56 spin-polarized electrons in a three-dimensional parabolic dot

N = 56 spin-polarized electrons have H = Σ½(pᵢ² + rᵢ²) + ΣV(rᵢⱼ) on ℝ³, in oscillator units, with V = 2/r for each of 1540 pair distances r. This is Hooke's atom with ω = 1/4 in atomic units. E is the ground-state energy.

Bounds are rounded outwards (lower ones down, upper ones up), and the constants in the tangent bound in the safe direction. Gaps come from the printed numbers.

Filling shells gives 1 × 1.5 + 3 × 2.5 + 6 × 3.5 + 10 × 4.5 + 15 × 5.5 + 21 × 6.5 = 294 for V = 0, of which 292.5 is internal. Keeping fractions x of the internal kinetic energy and y of the trap leaves 292.5√(xy).

Tangent: convexity in r² gives 1/r ≥ 3/(2 × 5.1) − r²/(2 × 5.1³). Over 1540 pairs that uses 56 × 2/5.1³ ≤ 0.844321 of the trap, so E ≥ 1.5 + 292.5√0.155679 + 4620/5.1, at least 1022.79.

Pairs: give them 0.15 of the kinetic energy and 0.86 of the trap, as 0.3p²/56 + 0.86r²/112 + 2/r each. Its levels are certified to be at least 0.6034 in odd states. So E ≥ 1.5 + 292.5√(0.85 × 0.14) + 1540 × 0.6034 ≥ 1031.63. Giving them everything, as Hall and Post do, yields 1012.81.

Onsager: centre a countercharge 56 on the centre of mass, ρ = 0, filling a ball of radius 5.05. Its potential is at least 84(1 − ρ²/76.5075)/5.05, and its self-energy is 1881.6/5.05. Spreading each electron in a ball of radius 5.05/∛56 costs at most 0.9∛56/5.05. As field energy is positive, ΣV + 0.86965 × ½Σρᵢ² ≥ 2 × (558.891 − 38.183) up to rounding, so E ≥ 1.5 + 292.5√0.13035 + 1041.416, at least 1148.52.

From above, take the closed-shell determinant at internal frequency Ω. By relative quanta q, with 1/r in units of √(Ω/2π):
q | pairs | ⟨1/r⟩ | product
1 | 22953/64 | 4/3 | 478.1875
3 | 8155/16 | 1 | 509.6875
5 | 13083/32 | 5/6 | 340.7031
7 | 3339/16 | 35/48 | 152.1680
9 | 3465/64 | 21/32 | 35.5298
The sum is 1516.2759, so the energy is 1.5 + 146.25(Ω + 1/Ω) + 1209.8131√Ω, and Ω = 0.35 gives E ≤ 1186.28.

Relative to the shift 1186.28 − 294, the gaps are 18% for the tangent, 17% for pairs and 4.2% for Onsager, so 1148.52 ≤ E ≤ 1186.28.

For other N:
N | free | tangent point | tangent bound | radius | Onsager | Ω | upper
28 | 119 | 4.2 | 329.55 | 4.15 | 359.34 | 0.44 | 375.97
55 | 287.5 | 5.1 | 993.21 | 5.05 | 1114.40 | 0.36 | 1151.51
57 | 301.5 | 5.15 | 1053.21 | 5.1 | 1183.27 | 0.35 | 1222.04
112 | 742 | 6.3 | 3200.49 | 6.25 | 3671.37 | 0.29 | 3760.40